The hyperfine ground state of a metal ion with 15 nuclei

A spin 1, S₁, has H = Σ A S₁·I (model values, MHz) with 4 × ¹H (I = 1/2, A = 12), 4 × ¹H (I = 1/2, A = 8), 6 × ¹H (I = 1/2, A = −2) and 1 × ⁵¹V (I = 7/2, A = −24). Bound the lowest energy E₀.

Bounds are rounded outwards (lower ones down, upper ones up), term by term in the sums for δ. Errors come from the printed bounds.

E₀ is at least the sum of the minima of H's parts, and for spins a ≤ b a dot product lies between −a(b+1) and ab. Nucleus by nucleus, E₀ ≥ −4×12×(1/2)×(1 + 1) − 4×8×(1/2)×(1 + 1) − 6×2×1×(1/2) − 24×1×(7/2) = −170.

Call the groups' total spins S₂ to S₅. A star of bonds has no sign problem, so by Perron–Frobenius the ground state has each at its largest size, K = 4×1/2 = 2 for S₂, 4×1/2 = 2 for S₃, 6×1/2 = 3 for S₄ and 7/2 for S₅. Lieb–Mattis gives its total spin, S = |2 + 2 − 3 − 7/2 − 1| = 7/2. The collinear state gives E₀ ≤ −1×(12×2 + 8×2 + 2×3 + 24×7/2) = −130, and group by group E₀ ≥ −12×1×(2 + 1) − 8×1×(2 + 1) − 2×1×3 − 24×1×(7/2) = −150.

Slice the couplings into nested layers, each with one coupling to a sum of spins S(…):
  4 S₁·S₂ ≥ −4×1×(2 + 1) = −12
  8 S₁·S(2,3) ≥ −8×1×(4 + 1) = −40
  −2 S₁·S₄ ≥ −2×1×3 = −6
  −24 S₁·S₅ ≥ −24×1×(7/2) = −84
So E₀ ≥ −142.

The negative couplings give at least −90, and the positive ones can be treated better. Split S₁ into 2 spins 1/2, and minimize each alone. For spin 1/2 and A > 0 the ground state has every group up and the central spin down, mixed with single flip-flops. Its energy is −ΣAK/2 − δ, where the secular equation reads δ = Σ A²K/(2ΣAK + 2δ − A). Here 2ΣAK = 80 and A²K = 12²×2 = 288, 8²×2 = 128. The right side falls with δ, so upper and lower bounds alternate, starting from half the largest A:
  δ ≤ 6 gives δ ≥ 288/80 + 128/84 ≥ 3.6 + 1.523 = 5.123
  δ ≥ 5.123 gives δ ≤ 288/78.246 + 128/82.246 ≤ 3.681 + 1.557 = 5.238
  δ ≤ 5.238 gives δ ≥ 288/78.476 + 128/82.476 ≥ 3.6699 + 1.5519 = 5.2218
  δ ≥ 5.2218 gives δ ≤ 288/78.4436 + 128/82.4436 ≤ 3.6715 + 1.5526 = 5.2241
So E₀ ≥ −90 − 2×(80/4 + 5.2241) = −140.4482.

From above, couple spins of sizes a and b to c (a ⊗ b → c), step by step. In a coupled state Sᵢ acts as gᵢS(X) (projection theorem), with g = 1 at first. Joining X to Y adds the energy G times the product S(X)·S(Y), where G = Σ A gᵢgⱼ over the bonds between them:
  Align S(1,4,5) to 15/2: g = 2/15 for spin 1, 2/5 for spin 3 and 7/15 for spin 7/2, inner bonds −2×3 − 24×3.5 = −90.
  Align S(2,3) to 4: g = 1/2.
  S(1,4,5) with S(2,3), 15/2 ⊗ 4 → 7/2: product (15.75 − 63.75 − 20)/2 = −34, G = 12×(2/15)×(1/2) + 8×(2/15)×(1/2) = 4/3, energy −136/3.
So E₀ ≤ −90 − 136/3 = −406/3, with S = 7/2.

Diagonalizing 295 states certifies −137.720 ≤ E₀ ≤ −137.719 MHz. Measured from the upper end, and relative to the 7.719 that it gains below the collinear state, the errors are 418% for nuclei, 159% for groups, 55% for layers, 35% for δ and 31% for the coupled state. At total Sᶻ = 7/2, ⟨Sᶻ⟩ ≈ 0.727 for S₁, −1.402 for S₂, −1.435 for S₃, 2.885 for S₄ and 2.725 for S₅.